Raising a lower bound a few operators at a time: 4 electrons in 4 orbitals of [1.1.1]propellane with its C2–C5 bond stretched to 1.70 Å

[1.1.1]propellane (C₅H₆, SMILES C1C23CC12C3, with its heavy atoms numbered from the left), with its C2–C5 bond stretched from 1.51 to 1.70 Å. Bond lengths in Å: C4–C5 1.47; C2–C4 1.62. We keep 4 electrons in 4 localized RHF/6-31G orbitals, and freeze the other 32. Filled in the mean field: 1 = σ(C2–C4–C5), 2 = sp(C2). Empty: 3 = σ*(C2–C4), 4 = σ*(C2–C5).

Let a_p and b_p remove an up and a down electron from orbital p, and E_pq = a_p†a_q + b_p†b_q. Then H = Σ h_pq E_pq + ½ Σ (pq|rs) (E_pq E_rs − δ_qr E_ps) is defined by these rounded integrals, with h_pq = h_qp and (pq|rs) = (qp|rs) = (rs|pq). Any others are set to zero. That can drop small repulsion integrals, apart from their mean field, which we add to h. With that and the rounding, this H is only a model of the active space. Energies are in millihartree.
h11 = −2001, h22 = −1771, h33 = −1121, h44 = −1337, h12 = −166, h13 = −124, h14 = −155, h23 = 77, h24 = −109, h34 = −41
(11|11) = 537, (11|22) = 400, (11|33) = 432, (11|44) = 520, (22|22) = 526, (22|33) = 399, (22|44) = 438, (33|33) = 519, (33|44) = 396, (44|44) = 567
(12|12) = 45, (13|13) = 59, (14|14) = 125, (23|23) = 87, (24|24) = 43, (34|34) = 25
(11|12) = 48, (11|13) = 38, (11|23) = 23, (11|24) = 31, (22|12) = 23, (22|13) = 39, (22|14) = 91, (22|23) = −93, (22|24) = 42, (22|34) = 26, (33|12) = −22, (33|13) = −44, (33|14) = 40, (33|23) = 38, (33|24) = 17, (33|34) = 21, (44|12) = 62, (44|13) = 70, (44|14) = 11, (44|23) = −19, (44|24) = 35, (44|34) = 2
(12|13) = 31, (12|14) = −5, (12|23) = −8, (12|24) = 28, (12|34) = −10, (13|14) = 6, (13|23) = −40, (13|24) = 3, (13|34) = 3, (14|23) = −38, (14|24) = 33, (14|34) = 47, (23|24) = −6, (23|34) = −10, (24|34) = 4

E₀ is the lowest energy of this finite-basis H for N↑ = 2 up and N↓ = 2 down electrons. Write u_p = a_p†a_p and d_p = b_p†b_p for the occupations. ⟨H⟩ is linear in the moments, the expectation values of normal-ordered products, which make up the reduced density matrices (RDMs). As H is real, we can take the state to be real, so that a product and its adjoint have the same moment. We also average every state over exchanging up and down, so that ⟨d1⟩ = ⟨u1⟩ and so on. Minimizing ⟨H⟩ over all values of the moments that meet a chosen set of necessary conditions is a semidefinite program, and gives a lower bound (the variational 2-RDM method, or bootstrap).

The N-representability conditions that we impose are:
- Sum rules: ⟨(N↑ − 2)X⟩ = ⟨(N↓ − 2)X⟩ = 0, where X is 1, a_p†a_q or b_p†b_q.
- Box bounds: a product of occupations has a moment between 0 and 1, and any other moment is within ±0.5.
- ⟨A†A⟩ ≥ 0 for each single operator A that is a product of one or two creators or annihilators.
- The square O†O has ⟨O†O⟩ ≥ 0 for every real combination O of the operators in a chosen basis, so that their moment matrix ⟨A†B⟩ is positive semidefinite. It has a block for each way of changing N↑ and N↓, up to exchanging them: a†a (with b†b and 1), a†b, aa, ba, a†a†, a†b†, a and a†. Complete blocks give the P (pair), Q (hole pair) and G (particle–hole) conditions.

This H is small enough to diagonalize, so we do that first. To make a trial state, we take the main kets of the exact lowest state, and optimize and round their amplitudes. This trial state, which we don't normalize, gives an upper bound. In its kets, pq creates the singlet pair a_p†b_q† + a_q†b_p†, and pp creates a_p†b_p†.
ψ = 200|11 22⟩ − 15|22 44⟩ − 14|11 33⟩ − 8|12 33⟩ − 8|22 33⟩ − 6|11 44⟩ + 5|12 44⟩ + 5|14 23⟩ + 4|11 23⟩ − 2|11 24⟩ + 2|33 44⟩ − |14 33⟩
Its energy is U ≈ −4998.575, and its correlation energy, counted from its first ket, is 28. The orbitals hold 1.98, 1.98, 0.02 and 0.02 electrons. By the gap we mean U minus the lower bound, and by a gain or loss a rise or fall of the lower bound. We also solve with complete blocks beforehand, and use that bound and E₀ to judge our progress and decide when to stop.

We start with the operators that come nearest to annihilating ψ, those whose ⟨A†A⟩ in ψ is under 0.5 times its average over all states with this number and spin:
Block a†a: all but the constant, u1, u2, a3†a1, a3†a2, a4†a1, a4†a2, d1, d2, b3†b1, b3†b2, b4†b1 and b4†b2
Block a†b: all but a3†b1, a3†b2, a4†b1 and a4†b2
Block aa: all but a2a1
Block ba: all but b1a1, b2a1, b1a2 and b2a2
Block a†a†: all but a3†a4†
Block a†b†: all but a3†b3†, a3†b4†, a4†b3† and a4†b4†
Block a: a3, a4
Block a†: a1†, a2†
The bound is then −5623.

At each step we look for single operators or small groups that would rule out the current minimizer, and shortlist them, mainly by cheap estimates that use ψ. We try each candidate by solving again, and keep the one that raises the bound most per operator. Those that we show or work through are picked afterwards: the winner, and a sample that favours large gains and violations. Choices are made before rounding, and ties or very near ties are broken arbitrarily. Gains, losses and computed bounds follow from the rounded gaps, so a very small gain or loss shows as zero. Moments, matrix entries, weights and other diagnostics are each rounded from unrounded values, so they can disagree in the last digits, or show as zero when small. Numbers are computed in floating point unless they are called proved. Proved bounds are rounded outwards, and the windows between them come from the printed numbers, as do percentages. By the minimizer we mean the optimal moments, taken near their analytic centre if they aren't unique.

The dual solution is a certificate: it writes ⟨H⟩ as the bound plus nonnegative terms, such as weighted squares. A term's slack is its value in ψ, so the slacks add up to the gap and show where the bound, or ψ, falls short. In a tight certificate, an operator's square can therefore have a large weight only if the operator nearly annihilates ψ. A certificate's split into squares isn't unique, so squares that we quote in different places can come from different splits.

Step 1. The gap is 624. We try 36 candidates, and show 10.
Slack in each block or other part of the certificate, leaving out any that rounds to zero: box bounds 600, single operators 7, a†a 5, a†b 3, aa 1, ba 3, a†a† 1, a†b† 4.
Terms with most slack, taking at most one from each block: 250(0.5 + ⟨a1†b1†b4a4⟩) has 106; 164(0.5 + ⟨a1†a2†a4a3⟩) has 78.
(a) The minimizer has ⟨a1†a4⟩ = 0.5 (0.00 in ψ; coefficient −620 in ⟨H⟩, counting every term with this moment), ⟨a1†a2†a4a3⟩ = −0.5 (−0.02 in ψ; coefficient 164 in ⟨H⟩), ⟨u1⟩ = 1, ⟨u3⟩ = 0, ⟨u4⟩ = 0, ⟨u1u4⟩ = 0, ⟨u2u3⟩ = 0 and ⟨u4a2†a3⟩ = 0. For O = a2†a3 + u4 − 0.7 a4†a1,
⟨O†O⟩ = [⟨u3⟩ − ⟨u2u3⟩] + ⟨u4⟩ + 0.49[⟨u1⟩ − ⟨u1u4⟩] + 2⟨u4a2†a3⟩ + 1.4⟨a1†a2†a4a3⟩ − 1.4⟨a1†a4⟩ = 0.00 + 0.00 + 0.49 + 0.00 − 0.70 − 0.70 = −0.91, against 0.46 in ψ.
Adding a4†a1 would constrain ⟨a1†b1†b4a4⟩, ⟨a1†a2†a4a3⟩, ⟨a1†b2†b3a4⟩, ⟨a1†b2†b4a4⟩ and ⟨a1†b1†b4a3⟩, whose box-bound terms have slack 106 + 78 + 72 + 63 + 12 = 331. It gains 335.
(b) The minimizer has ⟨a1†b1†b4a3⟩ = −0.5 (0.00 in ψ; coefficient 24 in ⟨H⟩), ⟨a1†b1†b3a3⟩ = −0.5 (−0.04 in ψ; coefficient 118 in ⟨H⟩), ⟨u1d3⟩ = 0, ⟨u1d4⟩ = 0, ⟨a3†a4⟩ = 0 and ⟨d1a3†a4⟩ = 0. For O = a1†b3 + a1†b4 − 0.7 a3†b1,
⟨O†O⟩ = [⟨u3⟩ − ⟨u1d3⟩] + [⟨u4⟩ − ⟨u1d4⟩] + 0.49[⟨u1⟩ − ⟨u1d3⟩] + 2[⟨a3†a4⟩ − ⟨d1a3†a4⟩] + 1.4⟨a1†b1†b3a3⟩ + 1.4⟨a1†b1†b4a3⟩ = 0.00 + 0.00 + 0.49 + 0.00 − 0.70 − 0.70 = −0.91, against 0.43 in ψ.
Adding a3†b1 would constrain ⟨a1†b2†b3a3⟩, ⟨a1†b2†b3a4⟩, ⟨a1†b1†b3a3⟩ and ⟨a1†b1†b4a3⟩, whose box-bound terms have slack 74 + 72 + 54 + 12 = 212. It gains 216.
(c) The minimizer has ⟨a1†b2†b4a3⟩ = −0.5 (0.00 in ψ; coefficient 12 in ⟨H⟩), ⟨u2⟩ = 1, ⟨u1u3⟩ = 0 and ⟨u2u4⟩ = 0. For O = a1†a3 + 0.4 b4†b2,
⟨O†O⟩ = [⟨u3⟩ − ⟨u1u3⟩] + 0.16[⟨u2⟩ − ⟨u2u4⟩] + 0.8⟨a1†b2†b4a3⟩ = 0.00 + 0.16 − 0.40 = −0.24, against 0.16 in ψ.
Adding b4†b2 would constrain ⟨a1†a2†a4a3⟩, ⟨a1†b2†b4a4⟩, ⟨a2†b2†b4a4⟩, ⟨a2†b2†b4a3⟩ and ⟨a1†b2†b4a3⟩, whose box-bound terms have slack 78 + 63 + 40 + 12 + 6 = 199. It gains 202.
Gains from other candidates: a3†a1, a4†a1 and a4†a2 → 520; a3†a2 → 316; b3†b2 → 316; b1a2 → 219; a3†b4† → 106; a4†b3† → 106; a1 → 2.
We keep a4†a1, which moves an electron from σ(C2–C4–C5) to σ*(C2–C5). The new certificate has a4†a1 in the square of b1†b4 − 0.66 a2†a3 − 0.61 b2†b3 + 0.22 a4†a1 + …, with weight 560, and its cross terms with a4†a1 supply all of the coefficient 250 of ⟨a1†b1†b4a4⟩ in ⟨H⟩.

Step 2. The gap is 289.3. We try 30 candidates, and show 10.
Terms with most slack: 174(0.5 + ⟨a2†b2†b3a3⟩) has 75; 160(0.5 − ⟨a1†b2†b3a3⟩) has 74; 118(0.5 + ⟨a1†b1†b3a3⟩) has 54.
(a) The minimizer has ⟨a2†b2†b4a4⟩ = −0.5 (−0.03 in ψ; coefficient 86 in ⟨H⟩), ⟨u2⟩ = 0.98, ⟨u4⟩ = 0.01, ⟨u2d2⟩ = 0.97 and ⟨u4d4⟩ = 0.00. For O = a2†b2† + 0.4 a4†b4†,
⟨O†O⟩ = [1 − 2⟨u2⟩ + ⟨u2d2⟩] + 0.16[1 − 2⟨u4⟩ + ⟨u4d4⟩] + 0.8⟨a2†b2†b4a4⟩ = 0.01 + 0.16 − 0.40 = −0.23, against 0.14 in ψ.
Adding a4†b4† would constrain ⟨a2†b2†b4a4⟩, whose box-bound term has slack 40. It gains 41.7.
(b) The minimizer has ⟨a1†b1†b3a3⟩ = −0.5 (−0.04 in ψ; coefficient 118 in ⟨H⟩), ⟨a2†b2†b3a3⟩ = −0.5 (−0.07 in ψ; coefficient 174 in ⟨H⟩), ⟨u1⟩ = 0.99, ⟨u3⟩ = 0.01, ⟨u1d1⟩ = 0.99, ⟨u3d3⟩ = 0.00 and ⟨a1†b1†b2a2⟩ = 0.00. For O = a1†b1† + a2†b2† + 0.7 a3†b3†,
⟨O†O⟩ = [1 − 2⟨u1⟩ + ⟨u1d1⟩] + [1 − 2⟨u2⟩ + ⟨u2d2⟩] + 0.49[1 − 2⟨u3⟩ + ⟨u3d3⟩] + 2⟨a1†b1†b2a2⟩ + 1.4⟨a1†b1†b3a3⟩ + 1.4⟨a2†b2†b3a3⟩ = 0.01 + 0.01 + 0.48 + 0.00 − 0.70 − 0.70 = −0.90, against 0.35 in ψ.
Adding a3†b3† would constrain ⟨a2†b2†b3a3⟩, ⟨a1†b2†b3a3⟩ and ⟨a1†b1†b3a3⟩, whose box-bound terms have slack 75 + 74 + 54 = 203. It gains 200.8.
(c) The minimizer has ⟨a2†b2†b4a3⟩ = 0.5 (0.00 in ψ; coefficient −24 in ⟨H⟩), ⟨a1†b2†b3a3⟩ = 0.5 (0.04 in ψ; coefficient −160 in ⟨H⟩), ⟨u1u3⟩ = 0.01, ⟨u2u3⟩ = 0.00, ⟨u2u4⟩ = 0.00 and ⟨a1†a4†a3a2⟩ = 0.00. For O = b1†b3 + b2†b4 − 0.7 a3†a2,
⟨O†O⟩ = [⟨u3⟩ − ⟨u1u3⟩] + [⟨u4⟩ − ⟨u2u4⟩] + 0.49[⟨u2⟩ − ⟨u2u3⟩] − 2⟨a1†a4†a3a2⟩ − 1.4⟨a1†b2†b3a3⟩ − 1.4⟨a2†b2†b4a3⟩ = 0.00 + 0.01 + 0.48 + 0.00 − 0.70 − 0.70 = −0.91, against 0.43 in ψ.
Adding a3†a2 would constrain ⟨a2†b2†b3a3⟩, ⟨a1†b2†b3a3⟩ and ⟨a2†b2†b4a3⟩, whose box-bound terms have slack 75 + 74 + 12 = 161. It gains 165.2.
Gains from other candidates: a3†a2, a4†a2 and d1 → 211.5; b4†b2 → 60.6; a3†b2 → 161.0; a4†b2 → 54.8; b1a1 → 52.0; b1a2 → 78.2; b2a2 → 122.1.
We keep a3†b3†, which puts a pair into σ*(C2–C4).

Step 3. The gap is 88.5. We try 25 candidates, and show 10.
Terms with most slack: 86(0.5 + ⟨a2†b2†b4a4⟩) has 40; the square of b1†b4 − 0.72 a2†a3 − 0.66 b2†b3 + 0.52 b2†b4 + … with weight 407 has 17.
(a) The minimizer has ⟨a2†b2†b4a3⟩ = 0.5 (0.00 in ψ; coefficient −24 in ⟨H⟩), ⟨u2⟩ = 0.97, ⟨u4⟩ = 0.02, ⟨u2u3⟩ = 0.00 and ⟨u2u4⟩ = 0.01. For O = b2†b4 − 0.4 a3†a2,
⟨O†O⟩ = [⟨u4⟩ − ⟨u2u4⟩] + 0.16[⟨u2⟩ − ⟨u2u3⟩] − 0.8⟨a2†b2†b4a3⟩ = 0.01 + 0.16 − 0.40 = −0.23, against 0.16 in ψ.
Adding a3†a2 would constrain ⟨a2†b2†b4a3⟩, whose box-bound term has slack 12. It gains 21.5.
(b) The minimizer has ⟨a1†b2†b4a3⟩ = −0.5 (0.00 in ψ; coefficient 12 in ⟨H⟩), ⟨a2†b2†b4a4⟩ = −0.5 (−0.03 in ψ; coefficient 86 in ⟨H⟩), ⟨u3⟩ = 0.03, ⟨u1u3⟩ = 0.02 and ⟨a1†a4†a3a2⟩ = 0.00. For O = b1†b3 + b2†b4 + 0.7 a4†a2,
⟨O†O⟩ = [⟨u3⟩ − ⟨u1u3⟩] + [⟨u4⟩ − ⟨u2u4⟩] + 0.49[⟨u2⟩ − ⟨u2u4⟩] − 2⟨a1†a4†a3a2⟩ + 1.4⟨a1†b2†b4a3⟩ + 1.4⟨a2†b2†b4a4⟩ = 0.01 + 0.01 + 0.47 + 0.00 − 0.70 − 0.70 = −0.91, against 0.45 in ψ.
Adding a4†a2 would constrain ⟨a2†b2†b4a4⟩, ⟨a2†b2†b4a3⟩ and ⟨a1†b2†b4a3⟩, whose box-bound terms have slack 40 + 12 + 6 = 58. It gains 59.9.
Gains from other candidates: a3†b1 → 2.0; a3†b2 → 17.8; a4†b2 → 49.7; a2a1 → 1.5; b2a2 → 50.1; a3†a4† → 1.5; a3†b4† → 20.3; a4†b4† → 43.6.
We keep a4†a2, which moves an electron from sp(C2) to σ*(C2–C5).

If a square averages to −v at the minimizer, forcing it up to zero should raise the bound by about kv²/2, where k is its stiffness. A new operator often gains more than that, since it allows other squares too. One extra solve gives the stiffness of every square: 1/k = gᵀ(∇²Φ)⁻¹g, where g is the gradient of that average with respect to the independent moments, and Φ = −μ Σ log det is the interior-point solver's barrier, summed over the blocks and scalar inequalities, at the central path's point with μ = gap/200. These estimates can be a poor guide, so we leave them out at steps where box bounds account for much of the gap.

Step 4. The gap is 28.64. We try 29 candidates, and show 10.
Slack by part: a†a 19.1, a†b 1.2, aa 0.3, ba 1.0, a†a† 0.3, a†b† 6.7.
(a) The minimizer has ⟨a1†b2†b3a4⟩ = 0.12 (0.02 in ψ; coefficient −152 in ⟨H⟩) and ⟨a1†a2†a4a3⟩ = −0.07 (−0.02 in ψ; coefficient 164 in ⟨H⟩). For A = a1†a4, B = b1†b4 and C = b3†b2,
⟨A†A⟩ = ⟨u4⟩ − ⟨u1u4⟩ = 0.018
⟨A†B⟩ = ⟨a1†b4†b1a4⟩ = −0.005, ⟨B†B⟩ = ⟨u4⟩ − ⟨u1u4⟩ = 0.018
⟨A†C⟩ = ⟨a1†b2†b3a4⟩ = 0.121, ⟨B†C⟩ = −⟨a1†a2†a4a3⟩ = 0.075, ⟨C†C⟩ = ⟨u2⟩ − ⟨u2u3⟩ = 0.97
So O = A + 0.7B − 0.2C has ⟨O†O⟩ = −0.011, against 0.036 in ψ.
Adding b3†b2 would give the enlarged matrix the lowest eigenvalue −0.023, whose eigenvector's square has stiffness 13000, which suggests a gain of 3.4. It gains 5.88.
(b) The minimizer has ⟨a1†b2†b3a4⟩ = 0.12 (0.02 in ψ; coefficient −152 in ⟨H⟩). For A = b1†b4, B = b2†b3, C = a3†a2 and D = a4†a1,
⟨A†A⟩ = ⟨u4⟩ − ⟨u1u4⟩ = 0.018
⟨A†B⟩ = −⟨a1†a3†a4a2⟩ = −0.010, ⟨B†B⟩ = ⟨u3⟩ − ⟨u2u3⟩ = 0.022
⟨A†C⟩ = ⟨a1†b2†b3a4⟩ = 0.121, ⟨B†C⟩ = ⟨a2†b2†b3a3⟩ = −0.12, ⟨C†C⟩ = ⟨u2⟩ − ⟨u2u3⟩ = 0.97
⟨A†D⟩ = ⟨a1†b1†b4a4⟩ = −0.113, ⟨B†D⟩ = ⟨a1†b2†b3a4⟩ = 0.12, ⟨C†D⟩ = −⟨a1†a3†a4a2⟩ = −0.01, ⟨D†D⟩ = ⟨u1⟩ − ⟨u1u4⟩ = 0.98
So O = A − 0.9B − 0.2C + 0.2D has ⟨O†O⟩ = −0.047, against 0.026 in ψ.
Adding a3†a2 would give eigenvalue −0.032 and stiffness 12000, so we expect 6.1. It gains 9.20.
Gains from other candidates: a3†a1 → 2.24; b4†b1 → 3.54; a3†b1 → 0.59; a3†b1 and a4†b2 → 5.50; a4†b2 → 1.27; b1a1 and b2a2 → 5.16; b2a2 → 1.47; a4†b4† → 5.74.
We keep a3†a2, which moves an electron from sp(C2) to σ*(C2–C4).

Step 5. The gap is 19.44. We try 28 candidates, and show 8.
Slack by part: a†a 12.0, a†b 1.6, aa 0.2, ba 0.5, a†a† 0.3, a†b† 4.8.
(a) The minimizer has ⟨a1†a2†a4a3⟩ = −0.08 (−0.02 in ψ; coefficient 164 in ⟨H⟩) and ⟨a1†b1†b4a4⟩ = −0.12 (−0.07 in ψ; coefficient 250 in ⟨H⟩). For A = b1†b4, B = a4†a1 and C = b3†b2,
⟨A†A⟩ = ⟨u4⟩ − ⟨u1u4⟩ = 0.0178
⟨A†B⟩ = ⟨a1†b1†b4a4⟩ = −0.119, ⟨B†B⟩ = ⟨u1⟩ − ⟨u1u4⟩ = 0.98
⟨A†C⟩ = −⟨a1†a2†a4a3⟩ = 0.083, ⟨B†C⟩ = ⟨a1†b3†b2a4⟩ = −0.01, ⟨C†C⟩ = ⟨u2⟩ − ⟨u2u3⟩ = 0.98
So O = A + 0.1B − 0.1C has ⟨O†O⟩ = −0.0028, against 0.0075 in ψ.
Adding b3†b2 would give eigenvalue −0.014 and stiffness 39000, so we expect 3.8. It gains 5.57.
(b) The minimizer has ⟨a1†a2†a4a3⟩ = −0.08 (−0.02 in ψ; coefficient 164 in ⟨H⟩) and ⟨a1†b1†b3a3⟩ = −0.10 (−0.04 in ψ; coefficient 118 in ⟨H⟩). For A = a1†a3, B = b2†b4, C = a4†a2 and D = b3†b1,
⟨A†A⟩ = ⟨u3⟩ − ⟨u1u3⟩ = 0.011
⟨A†B⟩ = ⟨a1†b4†b2a3⟩ = 0.005, ⟨B†B⟩ = ⟨u4⟩ − ⟨u2u4⟩ = 0.010
⟨A†C⟩ = ⟨a1†a2†a4a3⟩ = −0.083, ⟨B†C⟩ = ⟨a2†b2†b4a4⟩ = −0.083, ⟨C†C⟩ = ⟨u2⟩ − ⟨u2u4⟩ = 0.97
⟨A†D⟩ = ⟨a1†b1†b3a3⟩ = −0.099, ⟨B†D⟩ = ⟨a1†a2†a4a3⟩ = −0.083, ⟨C†D⟩ = ⟨a1†b4†b2a3⟩ = 0.00, ⟨D†D⟩ = ⟨u1⟩ − ⟨u1u3⟩ = 0.97
So O = A + 0.9B + 0.2C + 0.2D has ⟨O†O⟩ = −0.027, against 0.042 in ψ.
Adding b3†b1 would give eigenvalue −0.017 and stiffness 22000, so we expect 3.2. It gains 6.01.
Gains from other candidates: b4†b1 → 4.58; a3†b1 → 0.35; a3†b1 and a3†b2 → 2.13; a3†b1, a3†b2 and a4†b2 → 3.12; b1a1 and b2a2 → 5.48; a4†b4† → 5.90.
We keep b3†b1, which moves an electron from σ(C2–C4–C5) to σ*(C2–C4).

Step 6. The gap is 13.43. We try 23 candidates, and show 8.
(a) The minimizer has ⟨a2†a4⟩ = 0.004 (−0.009 in ψ; coefficient −436 in ⟨H⟩) and ⟨a2†b2†b4a4⟩ = −0.09 (−0.03 in ψ; coefficient 86 in ⟨H⟩). For A = a2†b4, B = a2†b2, C = a2†b3 and D = a4†b2,
⟨A†A⟩ = ⟨u4⟩ − ⟨u2d4⟩ = 0.0101
⟨A†B⟩ = ⟨a2†a4⟩ − ⟨d2a2†a4⟩ = 0.0016, ⟨B†B⟩ = ⟨u2⟩ − ⟨u2d2⟩ = 0.0043
⟨A†C⟩ = ⟨a3†a4⟩ − ⟨d2a3†a4⟩ = 0.0037, ⟨B†C⟩ = ⟨a2†a3⟩ − ⟨d2a2†a3⟩ = −0.0040, ⟨C†C⟩ = ⟨u3⟩ − ⟨u2d3⟩ = 0.0094
⟨A†D⟩ = −⟨a2†b2†b4a4⟩ = 0.089, ⟨B†D⟩ = −⟨d2a2†a4⟩ = −0.002, ⟨C†D⟩ = −⟨a2†b2†b4a3⟩ = −0.001, ⟨D†D⟩ = ⟨u2⟩ − ⟨u2d4⟩ = 0.98
So O = A − 0.7B − 0.6C − 0.1D has ⟨O†O⟩ = −0.0028, against 0.0085 in ψ.
Adding a4†b2 would give eigenvalue −0.0031 and stiffness 38000, so we expect 0.18. It gains 0.25.
(b) The minimizer has ⟨a2†b2†b4a4⟩ = −0.089 (−0.03 in ψ; coefficient 86 in ⟨H⟩), ⟨a1†b1†b4a4⟩ = −0.113 (−0.07 in ψ; coefficient 250 in ⟨H⟩), ⟨u1d1⟩ = 0.98, ⟨u2d2⟩ = 0.98, ⟨u4d4⟩ = 0.008 and ⟨a1†b1†b2a2⟩ = 0.00. For O = b4a4 + 0.1 b1a1 + 0.1 b2a2,
⟨O†O⟩ = ⟨u4d4⟩ + 0.01⟨u1d1⟩ + 0.01⟨u2d2⟩ + 0.2⟨a1†b1†b4a4⟩ + 0.2⟨a2†b2†b4a4⟩ + 0.02⟨a1†b1†b2a2⟩ = 0.0080 + 0.0098 + 0.0098 − 0.0226 − 0.0178 + 0.0000 = −0.0128, against 0.0068 in ψ.
Adding b1a1 and b2a2 would give eigenvalue −0.027 and stiffness 6700, so we expect 2.4. They gain 3.15, and separately they gain 0.72 and 0.83.
Gains from other candidates: b3†b2 → 3.01; b4†b1 → 1.02; a3†b2 → 0.31; a4†b1 → 0.49; b1a1 → 0.72; a4†b4† → 3.98.
We keep a4†b4†, which puts a pair into σ*(C2–C5). To see why a1†b1† and a4†b4† go together, note that a1†b1†|22 44⟩ = a4†b4†|11 22⟩. These kets have amplitudes −15 and 200 in ψ, so they cancel in a1†b1† + 0.075 a4†b4†. Its square averages to 0.0016 in ψ, against 0.0072 for a1†b1† alone.

Step 7. The gap is 9.45. We try 26 candidates.
The off-diagonal moments that lower the minimizer's energy most, relative to ψ, are ⟨a1†a2†a4a3⟩ = −0.07 (−0.02 in ψ; coefficient 164 in ⟨H⟩), ⟨a1†b1†b4a4⟩ = −0.095 (−0.074 in ψ; coefficient 250 in ⟨H⟩), ⟨a2†b2†b3a3⟩ = −0.095 (−0.069 in ψ; coefficient 174 in ⟨H⟩) and ⟨a2†a4⟩ = −0.0060 (−0.0093 in ψ; coefficient −436 in ⟨H⟩).
As a check, we then solve for each operator not yet in block a†a, with these gains: the constant → 0.14; u1 → 0.14; u2 → 0.15; a3†a1 → 0.78; d1 → 0.16; d2 → 0.13; b3†b2 → 4.23; b4†b1 → 2.01; b4†b2 → 0.30.
And for each not yet in block a†b: a3†b1 → 0.00; a3†b2 → 0.10; a4†b1 → 0.06; a4†b2 → 0.00.
And for each not yet in block ba: b1a1 → 0.21; b2a1 → 0.01; b1a2 → 0.01; b2a2 → 0.07.
And for each not yet in block a†b†: a3†b4† → 0.21; a4†b3† → 0.21.
The same check in blocks aa and a†a† gives only gains that round to zero.
The best of these is also the best of our candidates. We keep b3†b2, which moves an electron from sp(C2) to σ*(C2–C4). Note that a2†a3|11 33⟩ = b3†b2|11 22⟩. These kets have amplitudes −14 and 200 in ψ, so they cancel in a2†a3 + 0.07 b3†b2. Its square averages to 0.0033 in ψ, against 0.0081 for a2†a3 alone.

Step 8. The gap is 5.22. We try 26 candidates, and show 8.
Slack by part: a†a 2.9, a†b 1.0, aa 0.2, ba 0.1, a†a† 0.2, a†b† 0.8.
Terms with most slack: the square of b1†b4 + 0.34 b2†b1 − 0.33 a2†a3 + 0.31 a1†a3 + … with weight 591 has 1.2; the square of a2†b1 − 0.99 a2†b2 + 0.56 a4†b3 + 0.46 a1†b2 + … with weight 117 has 0.7.
(a) The minimizer has ⟨a3†b3†b4a4⟩ = −0.0019 (0.003 in ψ; coefficient 50 in ⟨H⟩), ⟨a1†b1†b4a4⟩ = −0.086 (−0.074 in ψ; coefficient 250 in ⟨H⟩), ⟨u1d1⟩ = 0.99, ⟨u3d3⟩ = 0.008, ⟨u4d4⟩ = 0.0076 and ⟨a1†b1†b3a3⟩ = −0.051. For O = b4a4 + 0.7 b3a3 + 0.1 b1a1,
⟨O†O⟩ = ⟨u4d4⟩ + 0.49⟨u3d3⟩ + 0.01⟨u1d1⟩ + 1.4⟨a3†b3†b4a4⟩ + 0.2⟨a1†b1†b4a4⟩ + 0.14⟨a1†b1†b3a3⟩ = 0.0076 + 0.0039 + 0.0099 − 0.0027 − 0.0172 − 0.0071 = −0.0056, against 0.0062 in ψ.
Adding b1a1 would give eigenvalue −0.0046 and stiffness 19000, so we expect 0.20. It gains 0.25.
(b) The minimizer has ⟨a2†b2†b3a3⟩ = −0.090 (−0.069 in ψ; coefficient 174 in ⟨H⟩), ⟨u2d2⟩ = 0.98, ⟨a1†b1†b2a2⟩ = 0.01 and ⟨a2†b2†b4a4⟩ = −0.033. For O = b3a3 + 0.9 b4a4 + 0.1 b1a1 + 0.1 b2a2,
⟨O†O⟩ = ⟨u3d3⟩ + 0.81⟨u4d4⟩ + 0.01⟨u1d1⟩ + 0.01⟨u2d2⟩ + 1.8⟨a3†b3†b4a4⟩ + 0.2⟨a1†b1†b3a3⟩ + 0.2⟨a2†b2†b3a3⟩ + 0.18⟨a1†b1†b4a4⟩ + 0.18⟨a2†b2†b4a4⟩ + 0.02⟨a1†b1†b2a2⟩ = 0.0339 (diagonal) − 0.0528 (cross terms) = −0.0189, against 0.0007 in ψ.
Adding b1a1 and b2a2 would give eigenvalue −0.011 and stiffness 18000, so we expect 1.1. They gain 1.05, and separately they gain 0.25 and 0.20.
Gains from other candidates: u2, a3†a1 and b4†b1 → 1.09; a3†a1 → 0.46; b4†b1 → 0.48; a4†b1 → 0.12; a3†b4† → 0.07; a4†b3† → 0.07.
We keep b1a1 and b2a2. Note that b3a3|11 33⟩ = b2a2|11 22⟩. These kets have amplitudes −14 and 200 in ψ, so they cancel in b3a3 + 0.07 b2a2. Its square averages to 0.0048 in ψ, against 0.010 for b3a3 alone. The new certificate has b2a2 in the square of b3a3 + 0.84 b4a4 − 0.23 b3a1 + 0.11 b2a2 + …, with weight 103, and its cross terms with b2a2 supply 18 of the coefficient 86 of ⟨a2†b2†b4a4⟩ in ⟨H⟩.

Step 9. The gap is 4.17. We try 24 candidates, and show 9.
add | lowest eigenvector of the enlarged matrix | eigenvalue −v | eigenvector's square in ψ | k | kv²/2 | gain
u2 | 0.6 a2†a3 + 0.5 b2†b3 − 0.4 a1†a3 − 0.04 u2 + … | −0.0011 | 0.0013 | 230000 | 0.14 | 0.29
u2, a3†a1, b4†b1 | 0.5 b2†b3 + 0.5 a2†a3 − 0.4 b1†b4 − 0.3 a1†a4 + … | −0.0043 | 0.0015 | 76000 | 0.70 | 1.09
a3†a1 | 0.6 b1†b4 + 0.5 b1†b3 − 0.4 b2†b3 + 0.06 a3†a1 + … | −0.0024 | 0.0017 | 120000 | 0.35 | 0.46
a3†a1, d2, b4†b1 | 0.5 b2†b3 + 0.5 a2†a3 − 0.4 b1†b4 − 0.3 b1†b3 + … | −0.0043 | 0.0015 | 77000 | 0.71 | 1.08
b4†b1 | 0.6 a1†a4 − 0.6 a2†a3 + 0.4 a1†a3 + 0.08 b4†b1 + … | −0.0021 | 0.0015 | 160000 | 0.35 | 0.54
a4†b1 | 0.7 a1†b4 + 0.4 a2†b3 + 0.4 a1†b3 − 0.07 a4†b1 + … | −0.0020 | 0.00075 | 73000 | 0.15 | 0.20
a2a1 | 0.8 a3a2 − 0.5 a3a1 + 0.4 a4a1 + 0.021 a2a1 + … | −0.00033 | 0.00024 | 1000000 | 0.05 | 0.13
a3†a4† | 0.8 a1†a4† + 0.5 a2†a4† + 0.4 a2†a3† + 0.021 a3†a4† + … | −0.00033 | 0.00024 | 1000000 | 0.05 | 0.13
a3†b4†, a4†b3† | 0.6 a1†b2† − 0.6 a2†b1† + 0.2 a2†b3† − 0.2 a3†b2† + … | −0.00083 | 0.0010 | 47000 | 0.02 | 0.12
We keep b4†b1, which moves an electron from σ(C2–C4–C5) to σ*(C2–C5). Note that a1†a4|22 44⟩ = b4†b1|11 22⟩. These kets have amplitudes −15 and 200 in ψ, so they cancel in a1†a4 + 0.075 b4†b1. Its square averages to 0.0019 in ψ, against 0.0075 for a1†a4 alone.

Step 10. The gap is 3.63. We try 23 candidates, and show 8.
add | eigenvector | −v | in ψ | k | kv²/2 | gain
u2 | 0.7 a2†a3 + 0.4 b2†b3 − 0.3 b1†b4 − 0.05 u2 + … | −0.0016 | 0.0013 | 100000 | 0.13 | 0.32
d1 | 0.8 a2†a3 + 0.4 b2†b3 − 0.2 b1†b4 − 0.05 d1 + … | −0.0015 | 0.0013 | 110000 | 0.12 | 0.31
a3†b2 | 0.7 a2†b3 − 0.4 a2†b4 + 0.3 a3†b3 − 0.07 a3†b2 + … | −0.0010 | 0.00082 | 81000 | 0.04 | 0.09
a3†b2, a4†b1 | 0.7 a1†b4 + 0.6 a2†b3 − 0.1 a3†b4 − 0.08 a4†b1 + … | −0.0038 | 0.0021 | 24000 | 0.17 | 0.33
a4†b1 | 0.7 a1†b4 + 0.4 a2†b3 − 0.3 a3†b3 − 0.07 a4†b1 + … | −0.0019 | 0.00076 | 77000 | 0.14 | 0.17
a2a1 | 0.7 a3a2 + 0.5 a4a1 − 0.5 a3a1 + 0.03 a2a1 + … | −0.00073 | 0.00038 | 510000 | 0.14 | 0.26
b2a1 | 0.5 b3a3 − 0.4 b4a4 − 0.4 b4a3 − 0.06 b2a1 + … | −0.0015 | 0.00082 | 130000 | 0.15 | 0.30
a3†b4† | 0.5 a2†b2† + 0.5 a2†b4† + 0.4 a1†b4† + 0.04 a3†b4† + … | −0.00069 | 0.0012 | 260000 | 0.06 | 0.10
We keep u2, which counts the up electrons in sp(C2).

Step 11. The gap is 3.31. We try 22 candidates, and show 6.
add | eigenvector | −v | in ψ | k | kv²/2 | gain
1 | 0.4 u2 + 0.4 u3 + 0.3 b1†b4 − 0.4 + … | −0.0012 | 0.0011 | 400000 | 0.29 | 0.73
u1 | 0.4 u4 − 0.4 u2 + 0.4 u1 − 0.3 u3 + … | −0.0020 | 0.0020 | 110000 | 0.22 | 0.73
u1, d1, d2 | 0.4 d1 − 0.4 u1 − 0.4 d2 + 0.4 u2 + … | −0.0047 | 0.0021 | 17000 | 0.19 | 0.87
a3†b2, a4†b1 | 0.7 a1†b4 + 0.7 a2†b3 − 0.08 a4†b1 + 0.08 a1†b3 + … | −0.0039 | 0.0018 | 25000 | 0.19 | 0.34
a2a1 | 0.6 a3a2 + 0.5 a4a1 − 0.4 a3a1 + 0.03 a2a1 + … | −0.00092 | 0.00050 | 480000 | 0.20 | 0.35
b1a2 | 0.6 b3a3 − 0.5 b4a4 − 0.3 b3a4 − 0.06 b1a2 + … | −0.0015 | 0.00092 | 150000 | 0.17 | 0.33
We keep the constant.

Step 12. The gap is 2.577. We try 21 candidates, and show 9.
Slack by part: a†a 1.67, a†b 0.34, aa 0.05, ba 0.22, a†a† 0.05, a†b† 0.25.
Terms with most slack: the square of u3 + 0.93 u2 + 0.63 b1†b4 − 0.92 + … with weight 299 has 0.6; the square of a1†b1 + 0.8 a3†b4 + 0.78 a4†b3 − 0.4 a2†b2 + … with weight 46 has 0.27.
add | eigenvector | −v | in ψ | k | kv²/2 | gain
a3†a1 | 0.5 b1†b3 + 0.5 b2†b4 + 0.3 b1†b4 + 0.06 a3†a1 + … | −0.0012 | 0.0010 | 220000 | 0.16 | 0.238
a3†a1, b4†b2 | 0.5 b1†b3 + 0.5 a1†a3 + 0.4 a2†a4 + 0.4 b2†b4 + … | −0.0021 | 0.0010 | 99000 | 0.22 | 0.294
d2 | 0.5 d2 − 0.5 u2 + 0.4 d3 − 0.4 u3 + … | −0.00081 | 0.0011 | 220000 | 0.072 | 0.141
b4†b2 | 0.6 a1†a3 + 0.5 a2†a4 + 0.3 a1†a4 + 0.05 b4†b2 + … | −0.0013 | 0.0011 | 190000 | 0.16 | 0.234
a3†b1, a3†b2, a4†b1 | 0.7 a2†b3 + 0.6 a1†b4 − 0.2 a1†b3 − 0.1 a4†b3 + … | −0.0042 | 0.0013 | 23000 | 0.20 | 0.499
a3†b2, a4†b1 | 0.7 a1†b4 + 0.7 a2†b3 − 0.09 a4†b3 − 0.07 a4†b1 + … | −0.0031 | 0.0018 | 33000 | 0.16 | 0.308
a2a1 | 0.7 a3a2 − 0.5 a3a1 + 0.3 a4a1 + 0.024 a2a1 + … | −0.00045 | 0.00020 | 1000000 | 0.10 | 0.140
a3†a4† | 0.7 a1†a4† + 0.5 a2†a4† + 0.3 a2†a3† + 0.024 a3†a4† + … | −0.00045 | 0.00020 | 1000000 | 0.10 | 0.140
a3†b4† | 0.6 a1†b4† + 0.5 a2†b2† + 0.4 a2†b4† + 0.03 a3†b4† + … | −0.00046 | 0.00090 | 460000 | 0.049 | 0.070
We keep a3†a1, which moves an electron from σ(C2–C4–C5) to σ*(C2–C4).

Step 13. The gap is 2.339. We try 22 candidates, and show 6.
add | eigenvector | −v | in ψ | k | kv²/2 | gain
d2 | 0.5 d2 − 0.5 u2 − 0.4 u3 + 0.4 d3 + … | −0.00081 | 0.0010 | 200000 | 0.066 | 0.116
a3†b1, a3†b2, a4†b1 | 0.7 a2†b3 + 0.6 a1†b4 − 0.2 a1†b3 − 0.1 a4†b3 + … | −0.0029 | 0.00089 | 25000 | 0.11 | 0.337
a4†b1 | 0.6 a1†b4 + 0.4 a2†b3 + 0.3 a2†b2 − 0.06 a4†b1 + … | −0.00062 | 0.0010 | 120000 | 0.023 | 0.033
b2a1 | 0.8 b3a3 − 0.3 b1a3 + 0.3 b2a3 − 0.05 b2a1 + … | −0.00075 | 0.00093 | 190000 | 0.053 | 0.113
b2a1, b1a2 | 0.9 b3a3 − 0.4 b4a4 − 0.09 b3a1 − 0.09 b1a3 + … | −0.0018 | 0.00009 | 80000 | 0.13 | 0.349
a3†a4† | 0.7 a1†a4† + 0.5 a2†a4† + 0.3 a2†a3† + 0.021 a3†a4† + … | −0.00034 | 0.00014 | 1500000 | 0.087 | 0.112
We keep b2a1 and b1a2.

With 15 operators added, the bound is −5000.565 and the gap is 1.990. We stop here, because little is left to gain in this way.

To judge what completing one block would gain, we can add up kv²/2 over the negative eigenvectors that it would have at the last minimizer:
block | lowest eigenvalue | Σ kv²/2 | gain
a†a | −0.00044 | 0.031 | 0.109
a†b | −0.0043 | 0.15 | 0.239
aa | −0.00027 | 0.051 | 0.053
a†a† | −0.00027 | 0.051 | 0.053
a†b† | −0.00051 | 0.059 | 0.067
Completing every block, which gives all of P, Q and G, would leave a gap of 1.573. Adding the T1 and T2 conditions as well, ⟨O†O + OO†⟩ ≥ 0 for every cubic O, would leave 0.203.

To see which of the first 12 choices still matter, we take each out of the final basis in turn:
operators | gain when added | loss if removed now
a4†a1 | 335 | 1.98
a3†b3† | 200.8 | 0.778
a4†a2 | 59.9 | 0.776
a3†a2 | 9.20 | 0.891
b3†b1 | 6.01 | 0.239
a4†b4† | 3.98 | 1.05
b3†b2 | 4.23 | 1.06
b1a1, b2a2 | 1.05 | 1.21
b4†b1 | 0.54 | 0.439
u2 | 0.32 | 0.647
1 | 0.73 | 0.636
a3†a1 | 0.238 | 0.258

A cheaper search takes the candidate with the highest score per operator at each step, without trying the others. Let −v be the lowest eigenvalue that the candidate's block would have at the minimizer, and s the average in ψ of that eigenvector's square. From the same start, each score picks up to 13 operators, and stops sooner if it finds no candidate that fits. These are its picks, and the gap after each:
By the violation v: a3†a1 → 398; b2a2 → 275.0; a4†a1 → 40.3; a3†a2 → 22.81; a4†b4† → 16.74; b1a1 → 12.70; b4†b1 → 6.50; a3†b3† → 5.17; b4†b2 → 4.06; a4†a2 → 3.59; a3†b1, a3†b2 and a4†b1 → 3.25.
By the relative violation v/(v + s): a3†b3† → 410; a4†b4† → 192.0; a3†b4† → 97.7; a3†a2 → 21.76; b1a1 → 20.21; b2a2 → 19.14; b4†b1 → 11.93; b3†b2 → 7.63; b2a1 → 6.78; b1a2 → 6.61; b4†b2 → 4.56; a3†a1 → 3.77; a4†b1 → 3.57.
By their product v²/(v + s): a3†a1 → 398; a4†b4† → 189.4; a3†a2 → 26.61; a4†a1 → 18.22; a3†b3† → 12.31; b4†b1 → 6.63; b1a1 and b2a2 → 5.17; b4†b2 → 4.06; a3†b1, a3†b2 and a4†b1 → 3.58; b3†b2 → 3.12.
The search above left 2.339 after 13 operators.

The sum-of-squares certificate for the conditions that we chose, rounded to rational numbers and verified in exact arithmetic, proves E₀ ≥ −5000.566. These are some of its main squares:
weight | operator | slack
725 | b1†b4 + 0.36 b2†b4 + 0.31 a1†a4 − 0.26 b2†b3 + … | 0.35
430 | b3a3 + 0.13 b3a2 + 0.13 b2a3 + 0.13 b4a4 + … | 0.04
378 | u3 + 0.64 u2 − 0.5 a2†a1 − 0.63 + … | 0.40
311 | b4a4 + 0.08 b3a1 + 0.08 b1a3 + 0.08 b1a1 + … | 0.05
146 | b2†b3 − 0.84 b1†b3 + 0.59 a2†a3 − 0.5 a1†a3 + … | 0.15
140 | a2†b2† + 0.81 a1†b1† − 0.24 a2†b3† − 0.24 a3†b2† + … | 0.04
Since b1†b4 takes an electron from the nearly empty σ*(C2–C5), it nearly annihilates ψ, and its square averages to only 0.0075 there.

With the trial state, we have proved −5000.566 ≤ E₀ ≤ −4998.575, a window of 1.991, or 7.1% of ψ's correlation energy. Our earlier diagonalization gave E₀ ≈ −4998.775, so the lower bound is off by 1.791 and the upper by 0.200.